Rydberg blockade on a king's graph with vacancies (14 atoms), at detuning Δ = 1

14 atoms sit on a square grid of spacing 1 (dots are empty):
  1  2  3  4
  .  5  .  6
  7  8  9 10
 11 12 13 14
A radius of 1.6 blockades 29 pairs. No such pair may be doubly excited. In units of half the Rabi frequency, H = −Σ σˣᵢ − Δk on the allowed configurations, where k counts excited atoms and Δ = 1. Bound the lowest energy E₀.

Bounds, including those on Hψ/ψ, ⟨k⟩ and the cliques' levels, are rounded outwards (lower ones down, upper ones up). Widths come from the printed bounds.

Keeping the blockade only inside the cliques {1,2,5}, {3,4,6}, {7,8,11,12}, {9,10,13,14} enlarges the space, which can only lower the energy. Each clique is then a superatom whose drive grows as √size, with lowest level −(1 + √(1 + 4×4))/2 > −2.562 and −(1 + √(1 + 4×3))/2 > −2.303, so E₀ ≥ −2×2.562 − 2×2.303 = −9.73.

Off-diagonal elements are ≤ 0, so E₀ ≥ min Hψ/ψ for any ψ > 0 (Barta). The N(k) configurations with k excitations leave at most F(k) atoms free to be excited. Take ψ = 0.64ᵏ. Then Hψ/ψ (last column) is lowest for an excited set that leaves the most free:
k | N | such a set | its free atoms | F | −k/0.64 − k − 0.64F ≥
0 | 1 | {} | {1…14} | 14 | −8.96
1 | 14 | {1} | {3,4,6…14} | 11 | −9.61
2 | 62 | {1,3} | {7…14} | 8 | −10.25
3 | 104 | {1,3,7} | {9,10,13,14} | 4 | −10.25
4 | 56 | {1,3,7,9} | {} | 0 | −10.25
So this ψ gives E₀ ≥ −10.25. From above, ψ = 0.75ᵏ weights the rows by N×0.5625ᵏ ≈ 1, 7.88, 19.6, 18.5, 5.61. The unrounded weights give ⟨k⟩ ≥ 2.377, so E₀ ≤ −(1 + 2/0.75)⟨k⟩ ≤ −8.71.

Now let ψ be any function of k. Barta gives E₀ ≥ −10.14 if every ratio r(k) = ψ(k+1)/ψ(k) has F(k)r(k) ≤ 10.14 − k − k/r(k−1). Rounding each down:
  r(0) = 10.14/14 → 0.724
  r(1) = (10.14 − 1 − 1/0.724)/11 → 0.705
  r(2) = (10.14 − 2 − 2/0.705)/8 → 0.662
  r(3) = (10.14 − 3 − 3/0.662)/4 → 0.652
and finally 10.14 − 4 − 4/0.652 ≈ 0.0050 ≥ 0. This is a tridiagonal eigenproblem with squared off-diagonals (k+1)F(k) = 14, 22, 24, 16. Rayleigh's upper bound replaces F(k) by its mean (k+1)N(k+1)/N(k), giving 14, 2²×62/14 ≈ 17.7, 3²×104/62 ≈ 15.1, 4²×56/104 ≈ 8.62.

Or each excited atom brings its own factor:
atoms | neighbours | factor | true occupation ≈
1 | 1: {2,5} | 0.77 | 0.39
4 | 4: {3,6} | 0.77 | 0.38
2 | 2: {1,3,5} | 0.77 | 0.19
11 | 11: {7,8,12} | 0.64 | 0.25
14 | 14: {9,10,13} | 0.64 | 0.29
3 | 3: {2,4,5,6} | 0.77 | 0.12
6 | 6: {3,4,9,10} | 0.77 | 0.13
7 | 7: {5,8,11,12} | 0.64 | 0.18
10 | 10: {6,9,13,14} | 0.64 | 0.15
12 | 12: {7,8,9,11,13} | 0.64 | 0.11
13 | 13: {8,9,10,12,14} | 0.64 | 0.11
5 | 5: {1,2,3,7,8,9} | 0.77 | 0.06
8 | 8: {5,7,9,11,12,13} | 0.64 | 0.08
9 | 9: {5,6,8,10,12,13,14} | 0.64 | 0.05
Of the 237 configurations, none is worse than the first of these three:
  {12,14} excited, {1…6} free: −2 − 2/0.64 − 6×0.77 ≥ −9.745
  {11,14} excited, {1…6} free: −2 − 2/0.64 − 6×0.77 ≥ −9.745
  {11,13} excited, {1…6} free: −2 − 2/0.64 − 6×0.77 ≥ −9.745
So E₀ ≥ −9.745, against −10.25 with one factor.

Barta's and Rayleigh's bounds, each optimized separately, with parameters counted after symmetry and widths relative to the 4.9826 that driving provably gains below −4:
  ψ(k), from the two tridiagonal eigenvalues (4 parameters): [−10.1363, −8.7382], 28%
  a factor per excited atom (14 parameters): [−9.7287, −8.9403], 16%
  × a function of k (17 parameters): [−9.6145, −8.9444], 13%
  × a factor per free atom (27 parameters, 0.2 s): [−9.1369, −8.9807], 3.1%
  × pair factors at distance 2 in the blockade graph (54 parameters, 0.2 s): [−9.0815, −8.9813], 2.0%
  eigenvector (all 237 configurations): [−8.9827, −8.9826]

Elsewhere ψ(k) gives [−3.02, −2.80] at Δ = −4, [−7.82, −6.67] at Δ = 0, [−12.89, −11.40] at Δ = 2 and [−80.80, −80.42] at Δ = 20. For large Δ the ends approach −4Δ − 16/Δ and −4Δ − 8.62/Δ.